A donor in a flat parabolic wire and a perpendicular magnetic field

The confinement has ω_x = 2, and B = 2 lies along z. In effective atomic units and without spin, H = ½(p + A)² + 2x² − 1/r, with A = (0, 2x). Enclose E, the second level with even parity under (x, y) → (−x, −y), in the 2D continuum.

Bounds, including intermediate ones, are rounded outwards (lower ones down, upper ones up). Gaps and percentages come from the printed numbers.

Expanded, H = H₀ − 1/r with H₀ = ½p² + 4x² + 2x p_y. Its normal modes have Ω⁴ − 8Ω² = 0, or Ω = 0 and 2.828. So its spectrum in the sector starts at E₀ ≈ 1.414.

Giving 0.235p² to the attraction puts its level n = 3/2 at −(2/9)/0.47. Then H₀ − 0.235p² has Ω⁴ − 4.24Ω² = 0, or Ω = 0 and 2.059, so it's at least 1.0295. Together, E ≥ 0.5566.

To prove E ≥ ε, show that H − ε has at most one negative eigenvalue. For a share t of the kinetic energy, write H − ε = [t(p² + λ²)/2 − 1/r] + W. The bracket is diagonal in the Sturmians, which are Coulomb functions with the common exponent λ and ⟨1/r⟩ = 1. Its entries are tλn − 1, with n = radial nodes + |m| + ½, so only the first few are negative. If W ≥ 0, then W ≥ WP(PWP)⁻¹PW for any projector P (Aronszajn), and with P on a few Sturmians that leaves a finite matrix. For one function φ, with w = ⟨s, Wφ⟩ on each Sturmian s, the determinant changes sign, so that one negative eigenvalue is lifted, if ⟨φ, Wφ⟩ + Σw²/(tλn − 1) < 0. Sturmians left out of a table have w = 0.

Take t = 0.41, λ = 1.5 and ε = 0.62. Then H₀ − 0.205p² has Ω⁴ − 4.72Ω² = 0, or Ω = 0 and 2.17256, so it's at least 1.0862. That is at least ε + tλ²/2 = 1.08125, so W ≥ 0. For the single Sturmian φ with n, m = 3/2, 0,
  Wφ = [1.3275/r − 1.745 + 4x² + 2x p_y]φ.
The table has each operator's element between s and φ at λ = 1. By scaling, w is their sum with the weights −1.745/1.5 ≈ −1.1633, 4/1.5³ ≈ 1.1852 and 2/1.5 ≈ 1.3333, plus 1.3275 for s = φ.
s (n, m) | overlap | x² | x p_y | w | tλn − 1 | w²/(tλn − 1)
1/2, 0 | −1/2 | −9/8 | 0 | −0.7517 | −0.6925 | −0.8160
3/2, 0 | 3/2 | 39/8 | 0 | 5.360 | −0.0775 | −370.7
5/2, 0 | −1 | −63/8 | 0 | −8.170 | 0.5375 | 124.2
5/2, 2 | 0 | −25√6/16 | −√6/4 | −5.353 | 0.5375 | 53.31
5/2, −2 | 0 | −25√6/16 | √6/4 | −3.720 | 0.5375 | 25.75
7/2, 0 | 0 | 45/8 | 0 | 6.667 | 1.1525 | 38.57
7/2, 2 | 0 | 11√30/16 | √30/8 | 5.376 | 1.1525 | 25.08
7/2, −2 | 0 | 11√30/16 | −√30/8 | 3.550 | 1.1525 | 10.93
9/2, 0 | 0 | −3/2 | 0 | −1.778 | 1.7675 | 1.789
9/2, 2 | 0 | −3√10/8 | 0 | −1.405 | 1.7675 | 1.117
9/2, −2 | 0 | −3√10/8 | 0 | −1.405 | 1.7675 | 1.117
The last column and ⟨φ, Wφ⟩ = 5.360 add up to −84 < 0. That lifts one of the two negative eigenvalues, so E ≥ 0.62.

Now P takes all Sturmians with n ≤ N. The upper bound is Rayleigh–Ritz's in the same shells, with its own λ, and both are checked in interval arithmetic.
N | functions | λ | t | lower | upper | gap/binding | seconds, given λ
3/2 | 2 | 2.1 | 0.21 | 0.79 | 5.2 | 13 | 0.01
5/2 | 5 | 1.7 | 0.25 | 0.86 | 2.04 | 3.5 | 0.01
9/2 | 13 | 2 | 0.17 | 0.94 | 1.40 | 1.3 | 0.01
13/2 | 25 | 2.5 | 0.11 | 0.990 | 1.22 | 0.67 | 0.01
19/2 | 50 | 2.5 | 0.098 | 1.036 | 1.134 | 0.29 | 0.02
27/2 | 98 | 2.5 | 0.094 | 1.052 | 1.088 | 0.11 | 0.03
39/2 | 200 | 4 | 0.04 | 1.0656 | 1.0750 | 0.028 | 0.08
55/2 | 392 | 4 | 0.039 | 1.0721 | 1.07339 | 0.0038 | 0.2
73/2 | 685 | 5 | 0.0258 | 1.073216 | 1.073291 | 2.2e-4 | 2
With E₀ ≈ 1.4142136, the binding energy obeys 0.340922 ≤ E₀ − E ≤ 0.340998, and relative gaps use its lower end. The earlier lower bounds fall short of the best upper one by 152% (shared kinetic energy) and 133% (one-function projection). For a host like CdTe (mass 0.1, permittivity 10) the energy unit is 27.2 meV, so this level lies about 9.27 meV below E₀ at 47.0 T.

Keeping only the lowest angular momenta, at N = 39/2 and the same λ, with t searched afresh:
max abs(m) | its weight in ψ at N = 73/2 (uncertified) | lower | upper
0 | 0.3178 | 0.54 | 4.1
2 | 0.4745 | 0.90 | 1.60
4 | 0.1344 | 0.995 | 1.32
6 | 0.0461 | 1.030 | 1.20
8 | 0.0167 | 1.042 | 1.132

The best Ritz function's moments (uncertified) are ⟨1/r⟩ ≈ 0.566, ⟨x²⟩ ≈ 0.209, ⟨y²⟩ ≈ 5.88 and ⟨L_z⟩ ≈ 0.0997.

Other levels, bounded the same way:
sector | level | lower | upper | level − E ≥ | ≤
odd m | 1 | 0.7865 | 0.7883 | −0.2868 | −0.2849
even m | 1 | −1.58887 | −1.58885 | −2.66217 | −2.66206

Varying a factor on the confining frequencies:
factor | E₀ | binding at least | at most
0.3 | 1.044 | 0.56109 | 0.56110
0.7 | 1.221 | 0.3963 | 0.3983
1 | 1.414 | 0.34092 | 0.34100
1.4 | 1.720 | 0.3042 | 0.3088